Bose–Hubbard model on the stacked kagome lattice at filling 1

Each site of the infinite stacked kagome lattice (kagome layers directly above one another) holds any number of bosons, n = b†b. A site has 4 in-plane bonds and 2 interlayer bonds.
H = −Σ_in-plane K_ij − ¼ Σ_interlayer K_ij + Σ u_i, with K_ij = b_i†b_j + h.c. and u = 6n(n − 1).
Bound e, the lowest energy per site at mean density ⟨n⟩ = 1.

Bounds and percentage ranges are rounded outwards (lower ends down, upper ends up). Gaps and other percentages come from the printed numbers.

Anderson's bound writes H as a sum of overlapping cluster Hamiltonians h, each at least its lowest level. Single bonds need no chemical potential here. Each h conserves N = Σ n, so small N can be diagonalized (levels at or near the minimum are rounded down, to certified floors). For the tail of large N, h is bounded by a sum of one-site floors, since ±K_ij ≤ n_i + n_j.
An in-plane bond has h = −K₁₂ + (2/9)(u₁ + u₂). On |1, 1⟩, |2, 0⟩ (symmetrized) it is [0, −2; −2, 8/3]. For N = 0…2 the lowest levels are 0, −1, −1.0704. For whole n the floor is (4/3)n² − (7/3)n ≥ 2n − 10/3 on each end, so h ≥ 2N − 20/3, which is at least −0.6667 from N = 3 on.
An interlayer bond has 1/4 times the h of an in-plane bond.
So e ≥ 2 × (−1.0704) − 0.2676 ≥ −2.409.

For the star of bonds around a site, let h be 0.59u − 2.21n at the centre, plus the mean of 0.38u − 1.14n − 2K over its 4 in-plane neighbours, plus the mean of 0.03u − 0.06n − 0.25K over its 2 interlayer neighbours. For N = 0…10 the lowest levels are 0, −2.646, −3.483, −4.097, −4.521, −4.753, −4.862, −4.9066, −4.87, −4.763, −4.586, and none is below −4.336 from there to N = 17. For whole n the floor is 3.54n² − 8n ≥ 0.6n − 5.06 on the centre, 0.57n² − 1.355n ≥ 0.6n − 1.63 on each of 4 tips and 0.09n² − 0.245n ≥ 0.6n − 1.975 on each of 2 tips, so h ≥ 0.6N − 15.53, which is at least −4.73 from N = 18 on. The stars add up to H with u replaced by u − 3.41n, so e ≥ 3.41 − 4.9066 ≥ −1.497.

Trial states bound e from above. The best Gutzwiller product of one-site states that was found has probabilities P(0), P(1), … ≈ 0.160, 0.687, 0.147, 0.006, <0.001, … with |⟨b⟩| = 0.83. From its unrounded amplitudes, on-site energy 1.9903 and hopping −3.13 give e ≤ −1.139. Products of clusters of 2 sites, holding 1/4 of the in-plane bonds, give −1.166. Those of 3 sites, holding 1/2 of the in-plane bonds, give −1.201.

In the table, a cluster's bonds first have equal weights within a class, each with its share of its ends. Then each u, n and bond gets its own weight. The chemical potential is optimized for every entry. Sectors up to the listed N (lower for a row's smaller clusters) are certified one by one, on symmetric states, which hold the lowest level by Perron–Frobenius. A star's rim is the bonds among its tips. Gaps from the reweighted bounds to −1.201 are relative to T = 3.14, the size of the hopping energy in the cluster product.
clusters | sites | N ≤ | states in the largest sector | e ≥ (equal) | e ≥ (reweighted) | gap | seconds
bonds | 2, 2 | 24 | 13 | −2.409 | −2.409 | 38% | 0.2
triangles + interlayer bonds | 3, 2 | 6 | 7 | −2.003 | −2.001 | 25% | 0.06
4-rings | 4 | 8 | 45 | −2.092 | −2.092 | 28% | 0.04
stars | 7 | 19 | 8351 | −1.519 | −1.497 | 9.4% | 5
stars with their rims | 7 | 19 | 16436 | −1.561 | −1.496 | 9.4% | 10

Once averaged over the lattice's symmetries, a state has the same ⟨n⟩, ⟨u⟩ and ⟨K⟩ throughout each class, and reweighting exploits that. The optimum of the equally weighted stars with their rims has these uncertified averages:
part | averages | its best share of the class's u or K
α: 1 site of degree 6 | ⟨n⟩ = 0.99, ⟨u⟩ = 1.74 | 0.56
β: 4 sites of degree 2 | ⟨n⟩ = 1.01, ⟨u⟩ = 1.63 | 0.41
γ: 2 sites of degree 1 | ⟨n⟩ = 0.99, ⟨u⟩ = 0.92 | 0.03
4 in-plane bonds α–β | ⟨K⟩ = 1.41 | 0.95
2 interlayer bonds α–γ | ⟨K⟩ = 1.13 | 1.00
2 in-plane bonds β–β | ⟨K⟩ = 1.54 | 0.05
After reweighting, ⟨u⟩ = 1.73 on sites, ⟨K⟩ = 1.45 on in-plane bonds and ⟨K⟩ = 1.31 on interlayer bonds. Leaving the weights of n, of u or of the bonds unoptimized gives −1.519, −1.548 or −1.544. With all weights free, also making equivalent sites agree on every P(n) up to n = 4 gives −1.495. At the reweighted optimum (−1.496) the 7-site cluster has N = 7, and P(n) ≈ 0.141, 0.722, 0.133, 0.004, <0.001, … on a site of degree 6, against 0.156, 0.694, 0.145, 0.005, <0.001, … in the cluster product. Thus −1.495 ≤ e ≤ −1.201, and the Gutzwiller bound is too high by 1.9% to 12% of T.

With the hopping scaled by s, using reweighted triangles + interlayer bonds:
s | e ≥ | Gutzwiller e ≤ | its largest |⟨b⟩|
1/4 | −0.129 | 0.000 | 0
1/2 | −0.536 | −0.013 | 0.37
3/4 | −1.187 | −0.434 | 0.73
5/4 | −2.913 | −1.972 | 0.88
3/2 | −3.883 | −2.876 | 0.91
2 | −5.922 | −4.807 | 0.94
As e is concave in s, the true hopping energy at s = 1 is at least (−5.922 + 1.201)/1 = −4.721 and at most (−1.201 + 0.129)/0.75 < −1.429.